Bosons with frustrated hopping on the kagome bilayer at filling 2/3

Each site of the infinite kagome bilayer (one layer directly above the other) holds any number of bosons, n = b†b. A site has 4 in-plane bonds and 1 interlayer bond.
H = Σ_in-plane K_ij + Σ_interlayer K_ij + Σ u_i, with K_ij = b_i†b_j + h.c. and u = 3n(n − 1).
Bound e, the lowest energy per site at mean density ⟨n⟩ = 2/3.

Bounds and percentage ranges are rounded outwards (lower ends down, upper ends up). Gaps and other percentages come from the printed numbers.

Anderson's bound writes H as a sum of overlapping cluster Hamiltonians h, each at least its lowest level. A chemical potential handles the density: replacing u by v = u + 2.44n shifts e by 122/75. Each h conserves N = Σ n, so small N can be diagonalized (levels at or near the minimum are rounded down, to certified floors). For the tail of large N, h is bounded by a sum of one-site floors, since ±K_ij ≤ n_i + n_j.
An in-plane bond has h = K₁₂ + 0.2(v₁ + v₂). On |0, 2⟩, |1, 1⟩, |2, 0⟩ it is [2.176, √2, 0; √2, 0.976, √2; 0, √2, 2.176]. For N = 0…2 the lowest levels are 0, −0.5121, −0.5121. For whole n the floor is 0.6n² − 1.112n ≥ 0.7n − 1.224 on each end, so h ≥ 0.7N − 2.448, which is at least −0.348 from N = 3 on.
An interlayer bond has the same h as an in-plane bond.
So e ≥ −122/75 + 2 × (−0.5121) + 1/2 × (−0.5121) ≥ −2.907.

For the star of bonds around a site, let h be 0.56u + 1.17n at the centre, plus the mean of 0.35u + 1.21n + 2K over its 4 in-plane neighbours, plus 0.09u + 0.3n + 0.5K for its interlayer neighbour. For N = 0…6 the lowest levels are 0, −0.463, −0.711, −0.8228, −0.8227, −0.717, −0.507, and none is below −0.191 from there to N = 10. For whole n the floor is 1.68n² − 3.01n ≥ 0.6n − 1.93 on the centre, 0.2625n² − 0.46n ≥ 0.6n − 1.07 on each of 4 tips and 0.27n² − 0.47n ≥ 0.6n − 1.06 on one tip, so h ≥ 0.6N − 7.27, which is at least −0.67 from N = 11 on. The stars add up to H with u replaced by u + 2.68n, so e ≥ −134/75 − 0.8228 ≥ −2.610.

Trial states bound e from above. The best Gutzwiller product of one-site states that was found has probabilities P(0), P(1), … ≈ 0.404, 0.527, 0.067, 0.002, <0.001, … with |⟨b⟩| = 0.75; its phases are optimized over a 6-site cell. From its unrounded amplitudes, on-site energy 0.4388 and hopping −1.6767 give e ≤ −1.237. Products of clusters of 2 sites, holding all the interlayer bonds, give −1.258. Those of 3 sites, holding 1/2 of the in-plane bonds, give −1.254.

In the table, a cluster's bonds first have equal weights within a class, each with its share of its ends. Then each u, n and bond gets its own weight. The chemical potential is optimized for every entry. Sectors up to the listed N (lower for a row's smaller clusters) are certified one by one. A star's rim is the bonds among its tips. An asterisk means that the tail's floor is reached, so a higher N could do better. Gaps from the reweighted bounds to −1.258 are relative to T = 1.68, the size of the hopping energy in the cluster product.
clusters | sites | N ≤ | states in the largest sector | e ≥ (equal) | e ≥ (reweighted) | gap | seconds
bonds | 2, 2 | 24 | 25 | −2.907 | −2.907 | 98% | 0.3
pairs of adjacent bonds of one class + interlayer bonds | 3, 2 | 5 | 21 | −2.843 | −2.837 | 94% | 0.1
triangles + interlayer bonds | 3, 2 | 6 | 28 | −1.667 | −1.581 | 19% | 0.2
4-rings | 4 | 7 | 120 | −2.737 | −2.737 | 88% | 0.08
stars | 6 | 11 | 4368 | −2.612 | −2.610 | 80% | 44
stars with their rims | 6 | 11 | 4368 | −1.637* | −1.567* | 18% | 47

For the stars with their rims, leaving the weights of n, of u or of the bonds unoptimized gives −1.596, −1.567 or −1.594. With all weights free, also making equivalent sites agree on every P(n) up to n = 4 adds nothing visible. Thus −1.567 ≤ e ≤ −1.258, and the Gutzwiller bound is too high by 1.2% to 20% of T.

With the hopping scaled by s, using reweighted triangles + interlayer bonds:
s | e ≥ | Gutzwiller e ≤ | its largest |⟨b⟩|
1/4 | −0.306 | −0.199 | 0.56
1/2 | −0.693 | −0.479 | 0.66
3/4 | −1.125 | −0.834 | 0.72
5/4 | −2.050 | −1.668 | 0.77
3/2 | −2.527 | −2.115 | 0.78
2 | −3.496 | −3.040 | 0.79
As e is concave in s, the true hopping energy at s = 1 is at least (−3.496 + 1.258)/1 = −2.238 and at most (−1.258 + 0.306)/0.75 < −1.269.